Weighted clusters for a compass–Heisenberg-type model on a 1/8-depleted square lattice, K = (1, 1), J = 0.3

Spins 1/2 with Pauli matrices σ = (X, Y, Z) sit on an infinite square lattice with 1/8 of its sites removed. Its 2D cell has seven sites (A1, A2, B, C1 to C4), and C3(−1,0) is C3 shifted by (−1,0) cells. Each cell's twelve bonds form two symmetry classes:
class 1, K₁ = 1: x-bonds A1–C2, A1–C3(−1,0), A2–C2(0,−1), A2–C3; y-bonds A1–C1, A1–C4, A2–C1, A2–C4(1,−1) (making a connected net)
class 2, K₂ = 1: x-bonds B–C1, B–C4(1,0); y-bonds B–C2, B–C3 (making four-arm stars)
H = Σ K σᵞᵢσᵞⱼ + J Σ σᵢ·σⱼ counts each bond once, with J = 0.3. Here γ is the bond's own axis. Bound the ground-state energy per site, e.

Bounds are rounded outwards (lower ones down, upper ones up), and a tiny safety margin can shift even round values. Unless stated otherwise, gaps and percentages come from the printed numbers.

Let k₁, k₂ be the means of ⟨σᵞσᵞ⟩ over each class and c₁, c₂ those of ⟨σ·σ⟩ over each class. Then e = (8/7)k₁ + (4/7)k₂ + (12/35)c₁ + (6/35)c₂. A symmetry that permutes the bonds' axes permutes X, Y and Z with them, by a rotation that includes time reversal if the permutation is odd. One bond is diagonal in Bell states, with levels −1.9, −0.7, 1.3, 1.3. Term by term, e ≥ −(12/7) × 1.9 > −3.2572.

Any state bounds e from above. These repeat a unit along the given cell vectors, perhaps with commuting or disjoint gates on top, so that interval arithmetic can evaluate them on the infinite lattice.
optimized unit | repeated by | e ≤
seven unentangled spins | (1,0) (0,1) | −1.4008
seven spins with 12 commuting gates exp(−iθSᶻSᶻ), one a bond, in local axes | (1,0) (0,1) | −1.6254
one 14-site cluster | (1,0) (0,2) | −1.5999
one 16-site and one 12-site cluster joined by six 4-site gates | (2,0) (0,2) | −1.6536

For Anderson's cluster bound, spread one cell's total couplings, 8 for k₁, 4 for k₂, 2.4 for c₁ and 1.2 for c₂, over the matching terms in a cluster, to make an operator W. Averaged over its symmetry copies, ⟨W⟩ = 7e in the ground state, so e ≥ λ/7 for its lowest eigenvalue λ. The weights can be tuned, and other terms added with weights that cancel over equivalent places, since neither changes that average. These are six of 49 clusters tried with tuned weights, each the best trade-off of bound and simplicity in its size range, except IV, picked as a weaker contrast:
I, a class-1 bond with three of its five neighbours: A1, C2, B, C1, A2(0,1)
II, A1 with its four neighbours and two further sites: A1, C1, C2, C4, C3(−1,0), B, B(−1,0)
III, a square with four of its six neighbours and one further site: A1, C1, B, C2, C4, C3(−1,0), B(−1,0), C3, C4(1,0)
IV, B with its four neighbours and four further sites: B, C1, C2, C3, C4(1,0), A1, A2, A1(1,0), A2(0,1)
V, C1 with its three neighbours and seven further sites: C1, B, C4(1,0), A1, A2, C2, C3, C2(0,−1), C3(−1,0), C4, C4(1,−1)
VI, C1 with its three neighbours and nine further sites: C1, B, C4(1,0), A1, A2, C2, C3, C2(0,−1), C3(−1,0), C4, C4(1,−1), B(−1,0), B(0,−1)

The table has certified lower bounds on e, with the number of free weights in brackets. The gap is from a row's best bound to the best trial state's energy, relative to that energy's magnitude, 1.6536.
cluster | sites | bonds by class | equal weights | tuned weights | added pair terms | added four-site terms | gap | seconds
I | 5 | 3+2 | −2.0152 | −1.9311 (6) | −1.9104 (17) | −1.9054 (33) | 15% | 0.1
II | 7 | 4+4 | −1.8411 | none free | none free | none free | 11% | <0.1
III | 9 | 4+6 | −1.7940 | −1.7698 (6) | −1.7566 (25) | not run | 6.2% | 0.8
IV | 9 | 8+4 | −1.8263 | none free | none free | none free | 10% | 0.1
V | 11 | 8+4 | −1.7645 | −1.7421 (10) | −1.7200 (50) | not run | 4.0% | 6
VI | 13 | 8+8 | −1.7837 | −1.7339 (14) | −1.7104 (71) | not run | 3.4% | 62
On VI, tuned weights close 38% of the gap from −1.7837 and added pair terms 18%.

Number the sites of V from 1 to 11. Each row's terms share its weight evenly.
for | terms | equal weight | mean in a ground state of that W | tuned weight
k₁ | 1–4, 1–5 | 2 | −0.579 | 3.36
k₁ | 4–6, 5–7 | 2 | −0.570 | 2.64
k₁ | 4–9, 5–8 | 2 | −0.640 | 1.05
k₁ | 4–10, 5–11 | 2 | −0.666 | 0.95
k₂ | 1–2 | 1 | −0.526 | 2.21
k₂ | 2–3 | 1 | −0.660 | 0.03
k₂ | 2–6, 2–7 | 2 | −0.582 | 1.76
c₁ | 1–4, 1–5 | 0.6 | −1.215 | 0.81
c₁ | 4–6, 5–7 | 0.6 | −1.379 | 0.37
c₁ | 4–9, 5–8 | 0.6 | −1.550 | 0.6
c₁ | 4–10, 5–11 | 0.6 | −1.509 | 0.62
c₂ | 1–2 | 0.3 | −1.307 | 0.24
c₂ | 2–3 | 0.3 | −1.597 | 0.42
c₂ | 2–6, 2–7 | 0.6 | −1.382 | 0.54
Equal weights let c₁ be −1.550 on 4–9 but −1.215 on the equivalent 1–4. Tuning gives these two terms the weights 0.30 and 0.41, and both means become −1.397 in a mixture of the tuned W's lowest states. With these rounded weights, interval Cholesky factorization proves W ≥ −12.1943, so e ≥ −1.7421.

That optimum still tells apart operators that the lattice makes equivalent. Added terms equalize the sets (a), (b) and (c) in turn, each the best of up to four tried, using nine of the 40 further free weights.
set | added terms | mean just before its turn | weight
(a) | X₁X₆, X₁X₇ | 0.452 | −0.5
(a) | Y₁Y₆, Y₁Y₇ | 0.459 | −0.3
(a) | X₃X₆, X₃X₇ | 0.500 | 0.4
(a) | Y₃Y₆, Y₃Y₇ | 0.484 | 0
(a) | X₈X₁₁, X₉X₁₀ | 0.538 | 0.1
(a) | Y₈Y₁₁, Y₉Y₁₀ | 0.533 | 0.3
(b) | Y₁Y₁₀, Y₁Y₁₁ | 0.530 | −0.7
(b) | X₆X₉, X₇X₈ | 0.596 | 0.7
(c) | X₁X₈, X₁X₉ | 0.429 | −0.4
(c) | Y₁Y₈, Y₁Y₉ | 0.431 | −0.3
(c) | X₆X₁₀, X₇X₁₁ | 0.478 | 0.1
(c) | Y₆Y₁₀, Y₇Y₁₁ | 0.518 | 0.6
The 14 earlier weights are now 3.1, 2.7, 1.3, 0.9, 1.9, 0.5, 1.6, 1.1, 0.2, 0.5, 0.6, 0.5, 0.3, 0.4. With this rounding, W ≥ −12.1222, so e ≥ −1.7318, a gain of 0.0103. With unrounded weights, the three steps bring 35%, 26% and 39% of the gain. The table's −1.7200 comes from a separate certificate, with all 50 free weights tuned to seven decimals.

The best lower bound is the table's entry for VI with added pair terms, whose certificate isn't printed. So −1.7104 ≤ e ≤ −1.6536, which is 0.2528 to 0.3096 below the unentangled state's −1.4008. Diagonalizing 14 sites with periods (1,0) (0,2) gives an uncertified −1.7142, which the lower bound rules out for the infinite lattice.
uncertified mean | optimum of cluster VI | best trial state | difference × coefficient in e
k₁ | −0.5967 | −0.5839 | 0.0146
k₂ | −0.5619 | −0.5316 | 0.0173
c₁ | −1.3579 | −1.2995 | 0.0200
c₂ | −1.4095 | −1.3826 | 0.0046
The last column adds up to 0.0565, which differs from cluster VI's gap of 0.0568 as its optimum's means are only approximate.

Retuning cluster V, without added terms, at other values of J gives these bounds, beside its uncertified means:
J | e ≥ | k₁ | k₂ | c₁ | c₂
−0.3 | −1.1357 | −0.59 | −0.57 | 0.25 | 0.30
−0.1 | −1.0622 | −0.62 | −0.57 | 0.08 | 0.23
0.1 | −1.2706 | −0.63 | −0.58 | −1.30 | −1.36
0.5 | −2.2270 | −0.60 | −0.57 | −1.42 | −1.43
0.7 | −2.7164 | −0.59 | −0.57 | −1.43 | −1.44
1.1 | −3.7009 | −0.58 | −0.56 | −1.44 | −1.44
Used as a trial state at another J, the original ground state has energy e + ((8/7)c₁ + (4/7)c₂)(J − 0.3), which can't be below that row's bound. Since e ≤ −1.6536, J = 1.1 gives (8/7)c₁ + (4/7)c₂ ≥ (−3.7009 + 1.6536)/0.8 ≥ −2.560 and J = 0.1 gives (8/7)c₁ + (4/7)c₂ ≤ (−1.2706 + 1.6536)/(−0.2) ≤ −1.915.